Which operators carry a lower bound: 5 electrons in 4 orbitals of the chloromethyl radical with its C–Cl bond stretched to 2.25 Å

The chloromethyl radical (CH₂Cl, SMILES [CH2]Cl), with its C–Cl bond stretched from 1.68 to 2.25 Å. It lies in the yz plane. We keep 5 electrons in 4 atom-centred combinations of ROHF/6-31G* orbitals of the doublet, and freeze the other 20. They are 1 = py(Cl), 2 = sp(C→Cl), 3 = p(Cl→C), 4 = px(C).

Let a_p and b_p remove an up and a down electron from orbital p, and E_pq = a_p†a_q + b_p†b_q. Then H = Σ h_pq E_pq + ½ Σ (pq|rs) (E_pq E_rs − δ_qr E_ps) is defined by these rounded integrals, with h_pq = h_qp and (pq|rs) = (qp|rs) = (rs|pq). Any others are set to zero. That can drop small repulsion integrals, apart from their mean field, which we add to h. With that and the rounding, this H is only a model of the active space. Energies are in millihartree.
h11 = −1957, h22 = −1800, h33 = −2087, h44 = −1575, h23 = −164
(11|11) = 523, (11|22) = 257, (11|33) = 477, (11|44) = 219, (22|22) = 668, (22|33) = 320, (22|44) = 541, (33|33) = 569, (33|44) = 260, (44|44) = 575
(13|13) = 34, (23|23) = 9, (24|24) = 39
(11|23) = −2, (33|23) = 7, (44|23) = −8

E₀ is the lowest energy of this finite-basis H for 5 electrons with total spin 1/2. ⟨H⟩ is linear in the moments γ_pq = ⟨E_pq⟩ and Γ(pq|rs) = ⟨E_pq E_rs⟩ − δ_qr γ_ps, the spin-free one- and two-electron reduced density matrices (RDMs). As H is real, we can take the state to be real, with γ_pq = γ_qp and Γ(pq|rs) = Γ(rs|pq) = Γ(qp|sr). Minimizing ⟨H⟩ over all values of the moments that meet a chosen set of necessary conditions is a semidefinite program, and gives a lower bound (the variational 2-RDM method, or bootstrap).

Our operators are the excitations E_pq, the triplet excitations M_pq = √6 b_p†a_q, the singlet pairs S_pq = b_q a_p + b_p a_q, the triplet pairs T_pq = √6 a_q a_p, the hole pairs S† and T†, and c_p = √2 a_p and c†. The square roots only clear fractions. Averaging a state over all directions of its spin leaves γ and Γ unchanged, so we always do so, for trial states too. Then γ and Γ determine the averages of our operators' products. Normal ordering gives
⟨E_pq†E_rs⟩ = δ_pr γ_qs + Γ(qp|rs)
⟨M_pq†M_rs⟩ = 3δ_pr γ_qs − Γ(qp|rs) − 2Γ(qs|rp)
⟨S_pq†S_rs⟩ = Γ(pr|qs) + Γ(ps|qr)
⟨T_pq†T_rs⟩ = Γ(pr|qs) − Γ(ps|qr)
For holes, add 2δ_pq w_rs + 2δ_rs w_pq − δ_ps w_rq − δ_rq w_ps to each Γ(pq|rs), where w = δ − γ.

The N-representability conditions that we impose are:
- Sum rules, two for the number of electrons and one for the total spin: R = Σ γ_pp − 5, R_pq = Σ_r Γ(pq|rr) − 4γ_pq and V = Σ Γ(pq|qp) + 4 are zero.
- Box bounds: 0 ≤ γ_pp ≤ 2, 0 ≤ Γ(pp|qq) ≤ 4, and any other γ is within ±1 and Γ within ±2.
- ⟨A†A⟩ ≥ 0 for each single operator A above.
- The square O†O has ⟨O†O⟩ ≥ 0 for every real combination O of the operators in a chosen basis, so that their moment matrix ⟨A†B⟩ is positive semidefinite. It has a block for each type of operator, and the constant 1 counts as type E. Complete blocks give the P (S, T), Q (S†, T†) and G (E, M) conditions.

This H is small enough to diagonalize, so we do that first. To make a trial state, we take the main kets of the exact lowest state, and optimize and round their amplitudes. This trial state, which we don't normalize, gives an upper bound. In its kets, pq creates the singlet pair a_p†b_q† + a_q†b_p†, pp creates a_p†b_p†, and a lone p creates a_p†.
ψ = 50|11 23 4⟩ + 45|11 33 4⟩ + 22|11 22 4⟩ + 7|11 24 3⟩
Its energy is U ≈ −6119.951, and its correlation energy, counted from the determinant of its most occupied natural orbitals, is 27. The orbitals hold 2.00, 0.78, 1.22 and 1.00 electrons. By the gap we mean U minus the lower bound, and by a gain or loss a rise or fall of the lower bound. We also use E₀ to judge our progress and decide when to stop.

We start with all 73 operators in the basis. The bound is then −6120.937, and the gap is 0.986. Adding the T1 and T2 conditions as well, ⟨O†O + OO†⟩ ≥ 0 for every cubic O, would leave 0.108. The question is which of our operators the bound needs, if we let the gap grow to a limit of about 6.5. Choices are made before rounding, and ties or very near ties are broken arbitrarily. Gains, losses and computed bounds follow from the rounded gaps, so a very small gain or loss shows as zero. Moments, matrix entries, weights and other diagnostics are each rounded from unrounded values, so they can disagree in the last digits, or show as zero when small. Numbers are computed in floating point unless they are called proved. Proved bounds are rounded outwards, and the windows between them come from the printed numbers, as do percentages. By the minimizer we mean the optimal moments, taken near their analytic centre if they aren't unique.

Leaving aside the smallest blocks:
block | operators | gap without it | gap with no other block
E | 17 | 1.239 | 36.0
M | 16 | 4.35 | 55.4
S | 10 | 3.04 | 182.3
S† | 10 | 3.55 | 125.3
T | 6 | 0.986 | 339
T† | 6 | 1.001 | 339

The dual solution is a certificate: it writes ⟨H⟩ as the bound plus nonnegative terms, such as weighted squares. A term's slack is its value in ψ, so the slacks add up to the gap and show where the bound, or ψ, falls short. In a tight certificate, an operator's square can therefore have a large weight only if the operator nearly annihilates ψ. A certificate's split into squares isn't unique, so squares that we quote in different places can come from different splits.

These are some of the certificate's main squares:
weight | operator | slack
145 | S11† + 0.06 S33† + … | 0.11
107 | S33† − 0.49 S22† + … | 0.0003
98 | E33 + 0.78 E22 + 0.37 E11 − 2.55 + … | 0.01
45 | M32 − 0.8 M23 − 0.64 M33 + 0.61 M22 + … | 0.41
13 | M12 + 0.04 M31 + … | 0.01
10 | M23 − 0.93 M22 + 0.09 M44 − 0.06 M11 + … | 0.37
9.2 | S44 + 0.64 S22 − 0.36 S23 + 0.07 S33 + … | 0.003
6.5 | S44† + 0.54 S22† + 0.51 S23† | 0.001
2.1 | S24 − 0.52 S34 | 0.07
Since S11† puts an electron into the nearly full py(Cl), it nearly annihilates ψ, and its square averages to about 0 there.
To see why S33† and S22† go together, note that S33†|11 22 4⟩ = S22†|11 33 4⟩. These kets have amplitudes 22 and 45 in ψ, so they cancel in S33† − 0.49 S22†. Its square averages to less than 0.0001 in ψ, against 0.28 for S33† alone.
The sum E22 + E33 counts the electrons in sp(C→Cl) and p(Cl→C) together, and that number fluctuates much less than its parts: its variance is 0 in ψ, against 0.31 for E33 alone.

Losses from leaving out sum rules instead: the R_pp → 0.348; the other R_pq → 0.000; the spin rules → 0.407; all but R → 1.014.

We first remove the whole of blocks T, T†, c and c†, which leaves a gap of 1.001. We then try removing each operator in turn, and drop E12, E13, E14, E21, E24, E31, E34, E41, E42, E43, E44, M14, M21, M24, M34, M41, M42, M43, S11, S12, S13, S14, S33, S12†, S13†, S14†, S24† and S34†, which add little. That leaves a gap of 1.009. From here we remove one operator at a time. Removing an operator is like adding an infinite ε to its diagonal entry in the moment matrix. As ε grows, the bound falls at the rate Z, the operator's diagonal entry in the certificate's Gram matrix. But Z shrinks as other operators take over, at first over the range r = −Z/(dZ/dε). So Zr is a rough guide to the loss. It is usually too low, and far too low if the others can't take over fully. One extra solve gives Z and r for every operator, from the interior-point solver's Hessian on the central path at a barrier weight of gap/200. The first time, we try every removal by solving again. After that we try the four with the least Zr, five at random, and those that lost least when last tried. We take the one that loses least, and the tables show it with a random sample of the others that we tried.

With 25 operators left, the gap is 1.009. We try 25 removals, and show 6.
operator | Z | r | Zr | loss
E32 | 3.6 | 0.022 | 0.079 | 0.069
M31 | 0.011 | 1.4 | 0.015 | 0.018
S22 | 5.4 | 0.067 | 0.36 | 2.83
S44 | 8.1 | 0.048 | 0.39 | 3.56
S23† | 5.3 | 0.014 | 0.074 | 1.490
S44† | 3.2 | 0.010 | 0.032 | 1.341
We remove M31, which moves an electron from py(Cl) to p(Cl→C) and flips its spin.
The new minimizer has Γ(11|23) = 1.789 (1.804 in ψ; coefficient −4 in ⟨H⟩, counting every term with this moment) and Γ(11|22) = 1.561 (1.554 in ψ). For A = M12, B = M13 and C = M31,
⟨A†A⟩ = 3γ22 − 2Γ(11|22) − Γ(12|21) = 0.0018
⟨A†B⟩ = 3γ23 − 2Γ(11|23) − Γ(12|31) = 0.0053, ⟨B†B⟩ = 3γ33 − 2Γ(11|33) − Γ(13|31) = 0.016
⟨A†C⟩ = −3Γ(12|13) = −0.052, ⟨B†C⟩ = −3Γ(13|13) = 0.02, ⟨C†C⟩ = 3γ11 − 2Γ(11|33) − Γ(13|31) = 2.34
So O = A − 0.3B + 0.03C has ⟨O†O⟩ = −0.0013, against 0.0021 in ψ.

With 24 operators left, the gap is 1.027. We try 11 removals, and show 7.
operator | Z | r | Zr | loss
M11 | 0.74 | 0.050 | 0.037 | 0.255
M13 | 1.9 | 0.038 | 0.072 | 0.253
S24 | 4.9 | 0.030 | 0.15 | 0.050
S34 | 1.3 | 0.10 | 0.13 | 0.050
S44 | 7.8 | 0.051 | 0.40 | 3.57
S22† | 31 | 0.052 | 1.6 | 2.10
S44† | 3.2 | 0.010 | 0.032 | 1.399
We remove S24, which takes a singlet pair from sp(C→Cl) and px(C). That makes M23 matter more: its loss rises from 1.776 to 11.73.
The new minimizer has Γ(24|42) = −0.571 (−0.52 in ψ; coefficient 39 in ⟨H⟩), Γ(22|44) = 0.778, Γ(23|44) = 0.907, Γ(24|43) = −0.472, Γ(33|44) = 1.23 and Γ(34|43) = −0.43. For O = S24 − 0.5 S34,
⟨O†O⟩ = [Γ(22|44) + Γ(24|42)] + 0.25[Γ(33|44) + Γ(34|43)] − [Γ(23|44) + Γ(24|43)] = 0.207 + 0.200 − 0.435 = −0.028, against 0.033 in ψ.

Next we remove S34, which leaves a gap of 1.077.

With 22 operators left, the gap is 1.077. We try 9 removals, and show 5.
operator | Z | r | Zr | loss
E11 | 22 | 0.0047 | 0.10 | 0.145
E32 | 1.5 | 0.029 | 0.044 | 0.026
M11 | 0.88 | 0.066 | 0.058 | 0.306
S22 | 6.6 | 0.065 | 0.43 | 2.84
S23† | 2.3 | 0.022 | 0.051 | 1.744
We remove E32, which moves an electron from sp(C→Cl) to p(Cl→C). That makes E22 matter more: its loss rises from 0.332 to 0.820.

With 21 operators left, the gap is 1.103. We try 8 removals.
operator | Z | r | Zr | loss
E11 | 8.5 | 0.0089 | 0.076 | 0.119
E23 | 0.33 | 0.16 | 0.053 | 0.092
M11 | 0.67 | 0.10 | 0.067 | 0.292
M13 | 0.92 | 0.10 | 0.092 | 0.290
M22 | 27 | 0.38 | 10 | 15.37
S22 | 7.6 | 0.085 | 0.65 | 2.89
S23† | 3.8 | 0.015 | 0.057 | 2.22
S44† | 10 | 0.0033 | 0.033 | 3.45
We remove E23, which moves an electron from p(Cl→C) to sp(C→Cl). That makes S23† matter more: its loss rises from 2.22 to 4.44.

With 20 operators left, the gap is 1.195. We try 11 removals, and show 6.
operator | Z | r | Zr | loss
E11 | 3.8 | 0.010 | 0.038 | 0.055
M11 | 1.0 | 0.13 | 0.13 | 13.15
S23 | 1.6 | 0.41 | 0.66 | 1.86
S44 | 5.9 | 0.20 | 1.2 | 3.41
S33† | 119 | 1.1 | 131 | 106.2
S44† | 13 | 0.0031 | 0.040 | 3.80
We remove E11, which counts the electrons in py(Cl). That makes S23† matter more: its loss rises from 4.44 to 6.92.
The new minimizer has γ22 = 0.787 (0.777 in ψ) and Γ(11|33) = 2.414 (2.446 in ψ). For A = E22, B = E33, C = E11 and D = 1,
⟨A†A⟩ = γ22 + Γ(22|22) = 0.93681
⟨A†B⟩ = Γ(22|33) = 0.64826, ⟨B†B⟩ = γ33 + Γ(33|33) = 1.80079
⟨A†C⟩ = Γ(11|22) = 1.5698, ⟨B†C⟩ = Γ(11|33) = 2.4145, ⟨C†C⟩ = γ11 + Γ(11|11) = 3.958
⟨A†D⟩ = γ22 = 0.78713, ⟨B†D⟩ = γ33 = 1.22137, ⟨C†D⟩ = γ11 = 1.98588, ⟨D†D⟩ = 1
So O = A + B + 0.25C − 2.5D has ⟨O†O⟩ = −0.0012, against 0 in ψ.

With 19 operators left, the gap is 1.250. We try 11 removals, and show 8.
operator | Z | r | Zr | loss
1 | 102 | 0.012 | 1.2 | 0.673
E33 | 26 | 0.049 | 1.3 | 0.673
M12 | 13 | 0.019 | 0.25 | 13.10
M13 | 1.4 | 0.17 | 0.24 | 13.10
M22 | 27 | 0.76 | 21 | 15.32
M23 | 37 | 1.2 | 44 | 46.5
M33 | 12 | 0.40 | 4.8 | 18.06
S44† | 17 | 0.0033 | 0.056 | 4.20
We remove the constant.
The new minimizer has γ22 = 0.890 (0.78 in ψ), Γ(33|33) = 0.480 (0.59 in ψ), γ33 = 1.185, Γ(22|22) = 0.25 and Γ(22|33) = 0.710. For O = E33 + 0.9 E22 − 1.9,
⟨O†O⟩ = [γ33 + Γ(33|33)] + 0.81[γ22 + Γ(22|22)] + 3.61 + 1.8Γ(22|33) − 3.8γ33 − 3.42γ22 = 1.665 + 0.923 + 3.610 + 1.278 − 4.503 − 3.044 = −0.071, against 0.0036 in ψ.

Next we remove these, with the gap after each: E22 → 1.923; E33 → 1.923.

With 16 operators left, the gap is 1.923. We try 11 removals, and show 8.
operator | Z | r | Zr | loss
M11 | 0.59 | 1.0 | 0.59 | 15.71
M13 | 0.54 | 1.5 | 0.81 | 15.72
M33 | 18 | 1.0 | 18 | 21.45
M44 | 1.4 | 27 | 38 | 15.53
S23 | 1.4 | 0.55 | 0.77 | 1.54
S44 | 8.0 | 0.75 | 6.0 | 2.69
S22† | 27 | 0.49 | 13 | 6.84
S44† | 27 | 0.011 | 0.30 | 7.14
We remove S23, which takes a singlet pair from sp(C→Cl) and p(Cl→C). That makes M33 matter more: its loss rises from 21.45 to 40.1.
The new minimizer has Γ(24|24) = −0.09 (0.00 in ψ; coefficient 39 in ⟨H⟩), Γ(24|34) = 0.10 (0.00 in ψ; coefficient 0 in ⟨H⟩), Γ(22|23) = 0.35 (0.30 in ψ; coefficient 0 in ⟨H⟩), Γ(22|22) = 0.25, Γ(22|33) = 0.71, Γ(23|32) = 0.48 and Γ(44|44) = 0.04. For O = S44 + 0.8 S22 − 0.6 S23,
⟨O†O⟩ = 2Γ(44|44) + 1.28Γ(22|22) + 0.36[Γ(22|33) + Γ(23|32)] + 3.2Γ(24|24) − 2.4Γ(24|34) − 1.92Γ(22|23) = 0.08 + 0.32 + 0.43 − 0.29 − 0.24 − 0.67 = −0.37, against 0.061 in ψ.

With 15 operators left, the gap is 3.46. We try 9 removals, and show 6.
operator | Z | r | Zr | loss
M11 | 0.57 | 0.91 | 0.52 | 15.69
M13 | 0.58 | 1.2 | 0.70 | 15.70
M44 | 1.4 | 24 | 34 | 17.69
S22 | 1.1 | 0.47 | 0.52 | 1.15
S23† | 10 | 0.14 | 1.4 | 21.11
S44† | 32 | 3.0 | 96 | 5.60
We remove S22, which takes a singlet pair from sp(C→Cl). That makes S22† matter more: its loss rises from 8.98 to 79.9.
The new minimizer has Γ(24|24) = −0.16 (0.00 in ψ; coefficient 39 in ⟨H⟩), Γ(22|22) = 0.18 and Γ(44|44) = 0. For O = S44 + 0.6 S22,
⟨O†O⟩ = 2Γ(44|44) + 0.72Γ(22|22) + 2.4Γ(24|24) = 0.00 + 0.13 − 0.38 = −0.25, against 0.10 in ψ.

Next we remove S44, which leaves a gap of 4.61.

Every removal that we try now would take the gap past our limit, so we stop. A check of all the removals shows that the cheapest, of M12, would raise it to 19.64. We end with these 13 operators, for which the bound is −6124.56 and the gap is 4.61:
Block M: M11, M12, M13, M22, M23, M32, M33, M44
Block S†: S11†, S22†, S23†, S33†, S44†

Losses don't add. Two operators that can stand in for each other lose more together than the sum, and two that need each other lose less. We try a random 40 of the 56 pairs that share an orbital or a block. These are the three that lose most relative to the sum, the two that lose least, and three more at random:
A | B | without A | without B | without both
M11 | M13 | 15.03 | 15.03 | 15.03
M11 | M23 | 15.03 | 55.0 | 72.4
M11 | S11† | 15.03 | 67.9 | 83.0
M22 | M33 | 20.03 | 39.0 | 102.9
M32 | S22† | 25.6 | 79.9 | 121.0
M33 | M44 | 39.0 | 16.94 | 39.0
M33 | S23† | 39.0 | 20.00 | 136.3
S22† | S23† | 79.9 | 20.00 | 177.1

For comparison, a greedy search upwards from an empty basis picks these, with the gap after each: S22† and S44† → 261.0; S11†, S23† and S33† → 125.3; M23 and M33 → 52.8; E22, E23 and E44 → 27.07; the constant → 23.19; E32 → 16.66. It takes one more step, to a gap of 16.50 with 13 operators added in all, but we undo it because it gains less per operator than this search's threshold for a last step, about 1.5% of the gap. The operators left by pruning had no such threshold to meet, so the comparison isn't on equal terms.

For a proof in whole numbers, we take the conditions that we chose, and leave out operators or split blocks wherever that loses little. We then search for whole numbers near their sum-of-squares certificate for 20⟨H⟩, by lattice reduction and simulated annealing, having found nothing good enough for 2⟨H⟩, 4⟨H⟩ or 10⟨H⟩. Each Gram matrix Z below is given by its lower triangle. It is positive semidefinite, since in Gaussian elimination every pivot is positive, and so Σ Z_AB ⟨A†B⟩ ≥ 0.

M23: 745
M32: −694 717
M22: −561 567 452
M33: 506 −462 −374 346
M11: 86 −46 −43 63 28
M44: 133 −133 −106 89 11 25
Pivots: 745, 71, 1.6, 0.28, 1.5, 0.06

M12: 528
M13: −80 14
Pivots: 528, 1.9

S11†: 2820
S33†: 170 2583
S44†: 0 0 670
S22†: 0 −996 195 622
S23†: 0 216 0 89 184
Pivots: 2820, 2573, 670, 180, 0.008

Single squares, with |O|² = O†O: 300|S14†|² + 4702|S13†|² + 394|T23†|² + 612|T14†|² + 4112|T13†|²
Sum rules: −10783 R − 504 R11 + 6614 R22 − 320 R23 + 1384 R33 + 3994 R44 + 178 V
Subtract the averages of all these from 20⟨H⟩. For example, these coefficients of 20⟨H⟩ split as follows:
γ23: −6560 = −6618 (M) − 1220 (S†) + 1280 (sum rules) − 2 (remainder)
Γ(11|23): −80 = 240 (M) − 320 (sum rules)
Γ(13|31): 680 = −266 (M) + 590 (single squares) + 356 (sum rules)
Γ(23|32): 180 = 34 (M) − 394 (single squares) + 184 (S†) + 356 (sum rules)
Γ(23|33): 280 = −264 (M) + 864 (S†) − 320 (sum rules)
Γ(23|44): −320 = −320 (sum rules)
Γ(24|42): 780 = 424 (M) + 356 (sum rules)
The remainder is −122487 − 3γ11 + 2γ22 − 2γ23 + 313Γ(44|44), which by the box bounds is at least −122495.
So E₀ ≥ −122495/20. The computed bound was −6124.56, so this shorter proof gives up 0.19.

With the trial state, we have proved −6124.75 ≤ E₀ ≤ −6119.95, a window of 4.80, or 18% of ψ's correlation energy. Our earlier diagonalization gave E₀ ≈ −6120.06, so the lower bound is off by 4.69 and the upper by 0.11.